At which order in the interaction does each density-matrix bound fail? The H₇⁻ chain at 1.3 Å, (8e, 7o)

The 7 protons lie in order on a line, with the spacing 1.3 Å. H is the Coulomb Hamiltonian of 8 electrons in all 7 orbitals of STO-6G. The orbitals listed are the canonical Hartree–Fock orbitals of this H. This finite model is defined by its integrals in double precision, and its lower bounds say nothing about the continuum.

Orbitals (D2h labels; main atomic weights):
1 (ag): σ; H3/H5 1s 40%, H2/H6 1s 26%, H4 1s 24%
2 (b₁u): σ; H2/H6 1s 49%, H1/H7 1s 30%
3 (ag): σ; H1/H7 1s 45%, H4 1s 24%, H2/H6 1s 21%
4 (b₁u): nonbonding σ; H3/H5 1s 57%, H1/H7 1s 43%
5 (ag): σ*; H1/H7 1s 38%, H2/H6 1s 29%, H4 1s 26%
6 (b₁u): σ*; H2/H6 1s 51%, H1/H7 1s 27%
7 (ag): σ*; H3/H5 1s 43%, H4 1s 26%, H2/H6 1s 24%

The determinant Φ with occupations |2222000⟩ lies at −3.3593 hartree. E is H's lowest singlet eigenvalue, in millihartree (mEh) from there, and −E will be called the correlation energy. Now let F be Φ's Fock operator and H(λ) = F + λ(H − F), with integrals again in double precision. E(λ) is its lowest singlet eigenvalue minus ⟨Φ|H(λ)|Φ⟩. How do the lower bounds on E(λ)/λ² depend on λ?

Energy bounds are rounded outwards (lower ones down, upper ones up). The gaps and percentages that follow come from the printed numbers.

⟨H⟩ is linear in the one- and two-electron density matrices (the moments), so its minimum under conditions that every state obeys is a lower bound, here certified in interval arithmetic. The minimizing moments are called the optimum. With annihilators a, occupations n = a†a and their total N, ⟨B†B⟩ ≥ 0 for any linear combination B of monomials aa (D), a†a† (Q) or a†a (G). For aaa (T1) or a†aa (T2), the three-electron terms cancel in ⟨B†B + BB†⟩ ≥ 0. The moments are spin-invariant, and obey the sum rules ⟨X(N − 8)⟩ = ⟨XS_z⟩ = 0 for X = 1 or a†a.

The orbital energies are −292, −233, −123, 57, 429, 654, 849 mEh. As λ → 0, E/λ² tends to the MP2 energy. In it, moving electrons i,j → a,b gives −c(x² + y² − xy)/Δ, with the repulsion integrals x = (i,a|j,b) and y = (i,b|j,a), the rise Δ in orbital energies, and c = 1, 2 or 4 orderings of the indices. The largest terms are:
4,4 → 5,5: (4,5|4,5) = 84, so −84²/744 = −9.5
2,3 → 5,6: (2,5|3,6) = −65 and (2,6|3,5) = −41, so −4×(65² + 41² − 65×41)/1439 = −9.0
3,4 → 5,6: (3,5|4,6) = 56 and (3,6|4,5) = 15, so −4×(56² + 15² − 56×15)/1149 = −8.8
3,3 → 5,5: (3,5|3,5) = 92, so −92²/1104 = −7.7
1,3 → 5,7: (1,5|3,7) = 58 and (1,7|3,5) = 41, so −4×(58² + 41² − 58×41)/1693 = −6.3
4,4 → 6,6: (4,6|4,6) = 82, so −82²/1194 = −5.6
3,4 → 6,7: (3,6|4,7) = −50 and (3,7|4,6) = −25, so −4×(50² + 25² − 50×25)/1569 = −4.8
From unrounded integrals, all terms add up to −93.06 (uncertified).

Bounds on E/λ², from above by the numerically exact full-CI state Ψ, with each gap as a share of that correlation energy. Pauli caps each spin orbital at one electron, and – was not solved. At λ = 2, the lowest state is no longer one that resembles Φ.
λ | weight of Φ | upper | D+Pauli | DQ | DG | DQG | DQG+T1 | DQG+T1+T2
1/32 | 0.99993 | −93.95 | −98493 (104736%) | −280.3 (198%) | −115.4 (23%) | −104.42 (11%) | −96.38 (2.6%) | –
1/16 | 0.99972 | −94.87 | −49644 (52228%) | −278.4 (193%) | −116.9 (23%) | −105.57 (11%) | −97.24 (2.5%) | –
1/8 | 0.9988 | −96.7919 | −25158 (25892%) | −275.1 (184%) | −120.1 (24%) | −108.01 (12%) | −99.07 (2.4%) | −96.7936 (0.0018%)
1/4 | 0.9948 | −100.9551 | −12835 (12614%) | −269.9 (167%) | −127.2 (26%) | −113.43 (12%) | −103.17 (2.2%) | −100.9649 (0.0097%)
1/2 | 0.9751 | −110.8810 | −6596 (5849%) | −264.3 (138%) | −145.3 (31%) | −127.02 (15%) | −113.51 (2.4%) | −110.9509 (0.063%)
1 | 0.841 | −140.037 | −3430 (2349%) | −657 (369%) | −208.3 (49%) | −171.4 (22%) | −147.48 (5.3%) | −141.069 (0.74%)
2 | 0.014 | −244.49 | −1935 (691%) | −903 (269%) | −341.3 (40%) | −280.2 (15%) | −264.7 (8.3%) | −260.52 (6.6%)
−1/2 | 0.9864 | −81.3504 | −9917 (12090%) | −419 (415%) | −97.09 (19%) | −91.05 (12%) | −85.59 (5.2%) | −81.4045 (0.067%)
−1 | 0.954 | −73.209 | −5750 (7754%) | −1405 (1819%) | −90.60 (24%) | −85.38 (17%) | −80.28 (9.7%) | −73.588 (0.52%)
seconds at λ = 1 | – | – | 0.03 | 0.04 | 0.06 | 0.07 | 0.2 | 1.2

If a gap in E goes as λᵖ, then doubling λ multiplies the gap in E/λ² by 2ᵖ⁻².
conditions | λ | p
D+Pauli | 1/32 to 1/16 | 2 + log₂(49549.13/98399.05) = 1.0
DQ | 1/32 to 1/16 | 2 + log₂(183.53/186.35) = 2.0
DG | 1/32 to 1/16 | 2 + log₂(22.03/21.45) = 2.0
DQG | 1/32 to 1/16 | 2 + log₂(10.70/10.47) = 2.0
DQG+T1 | 1/32 to 1/16 | 2 + log₂(2.37/2.43) = 2.0
DQG+T1+T2 | 1/8 to 1/4 | 2 + log₂(0.0098/0.0017) = 4.5
To judge by these couplings: D+Pauli fails already at first order; DQ, DG, DQG and DQG+T1 get the second-order (MP2) term wrong; DQG+T1+T2 has an error that falls much faster than λ².

An eigenvalue is the least value of a condition's mean square over B with coefficients of norm 1. These are uncertified, like the moments below (– if above −10⁻⁵).
λ | 1/8 | 1/4 | 1/2 | 1 | 2 | −1/2 | −1
G at the DQ optimum | −0.0075 | −0.029 | −0.099 | −1.6 | −2.0 | −0.23 | −1.9
T1 at the DQG optimum | −0.00016 | −0.00068 | −0.0032 | −0.021 | −0.12 | −0.0015 | −0.0059
T2 at the DQG optimum | −0.00020 | −0.00084 | −0.0040 | −0.027 | −0.16 | −0.0025 | −0.0093

At λ = 1/4, the DQ optimum violates G, for example on orbitals 3 [σ] and 4 [nonbonding σ]. Take B₁ = a†₄↓a₃↓ and B₂ = a†₃↑a₄↑.
rounded mean of | Ψ | DQ
B₁†B₁ = n₃↓(1−n₄↓) = n₃↓ − n₃↓n₄↓ | 0.0019 | −0.0001
B₂†B₂ = (1−n₃↑)n₄↑ = n₄↑ − n₃↑n₄↑ | 0.0014 | −0.0003
B₁†B₂ = a†₃↓a₄↓a†₃↑a₄↑ = a†₃↑a†₃↓a₄↓a₄↑ | 0.0010 | 0.0034
The last column's −0.0003 for B₂ is already impossible, and the cross term makes it worse. For B = B₁ − B₂, ⟨B†B⟩ = −0.0001 − 0.0003 − 2×0.0034 = −0.0072, against 0.0013 in Ψ.

At λ = 1/4, the DQG optimum violates T1, for example on orbitals 1, 3 [σ], 4 [nonbonding σ] and 6, 7 [σ*]. Take B₁ = a₆↑a₄↑a₁↑ and B₂ = a₇↑a₃↑a₁↑ (braces are anticommutators).
rounded mean of | Ψ | DQG
{B₁†, B₁} = n₁↑n₄↑n₆↑ + (1−n₁↑)(1−n₄↑)(1−n₆↑) = 1 − n₁↑ − n₄↑ − n₆↑ + n₁↑n₄↑ + n₁↑n₆↑ + n₄↑n₆↑ | 0.00073 | 0.00042
{B₂†, B₂} = n₁↑n₃↑n₇↑ + (1−n₁↑)(1−n₃↑)(1−n₇↑) | 0.00051 | 0.00026
{B₁†, B₂} = [n₁↑ + (1−n₁↑)]a†₄↑a†₆↑a₇↑a₃↑ = a†₄↑a†₆↑a₇↑a₃↑ | 0.00030 | 0.00043
In the last column the cross term's size exceeds the Cauchy–Schwarz limit √(0.00042×0.00026) = 0.00033. For B = B₁ − B₂, ⟨B†B + BB†⟩ = 0.00042 + 0.00026 − 2×0.00043 = −0.00018, against 0.00064 in Ψ.

At λ = 1/4, the DQG optimum violates T2, for example on orbitals 1 [σ] and 5, 7 [σ*]. Take B₁ = a†₁↓a₅↑a₁↑ and B₂ = a†₇↓a₇↑a₅↑.
rounded mean of | Ψ | DQG
{B₁†, B₁} = n₁↑(1−n₁↓)n₅↑ + (1−n₁↑)n₁↓(1−n₅↑) = n₁↓ − n₁↑n₁↓ + n₁↑n₅↑ − n₁↓n₅↑ | 0.00030 | 0.00025
{B₂†, B₂} = n₅↑n₇↑(1−n₇↓) + (1−n₅↑)(1−n₇↑)n₇↓ | 0.00030 | 0.00001
{B₁†, B₂} = −[n₅↑ + (1−n₅↑)]a†₁↑a†₇↓a₇↑a₁↓ = −a†₁↑a†₇↓a₇↑a₁↓ | −0.00005 | −0.00017
In the last column the cross term's size exceeds the Cauchy–Schwarz limit √(0.00025×0.00001) = 0.00005. For B = B₁ + 2B₂, ⟨B†B + BB†⟩ = 0.00025 + 4×0.00001 − 4×0.00017 = −0.00039, against 0.00130 in Ψ.

At λ = 2, the DQ optimum violates G, for example on orbitals 4 [nonbonding σ] and 5 [σ*]. Take B₁ = a†₄↑a₅↑ and B₂ = a†₅↓a₄↓.
rounded mean of | Ψ | DQ
B₁†B₁ = (1−n₄↑)n₅↑ = n₅↑ − n₄↑n₅↑ | 0.403 | −0.075
B₂†B₂ = n₄↓(1−n₅↓) = n₄↓ − n₄↓n₅↓ | 0.183 | −0.144
B₁†B₂ = a†₅↑a₄↑a†₅↓a₄↓ = a†₅↑a†₅↓a₄↓a₄↑ | −0.072 | −0.825
The last column's −0.144 for B₂ is already impossible, and the cross term makes it worse. For B = B₁ + B₂, ⟨B†B⟩ = −0.075 − 0.144 − 2×0.825 = −1.869, against 0.442 in Ψ.

At λ = −1, the DG optimum violates Q, for example on orbitals 1, 2 [σ]. For B = a†₁↑a†₂↑, B†B = (1−n₁↑)(1−n₂↑) = 1 − n₁↑ − n₂↑ + n₁↑n₂↑ has the rounded mean 0.000 in Ψ, but −0.003 in that optimum.

The DQ gap is 7.6 times the DG gap with repulsion (λ = 1), and 77 times it with attraction (λ = −1).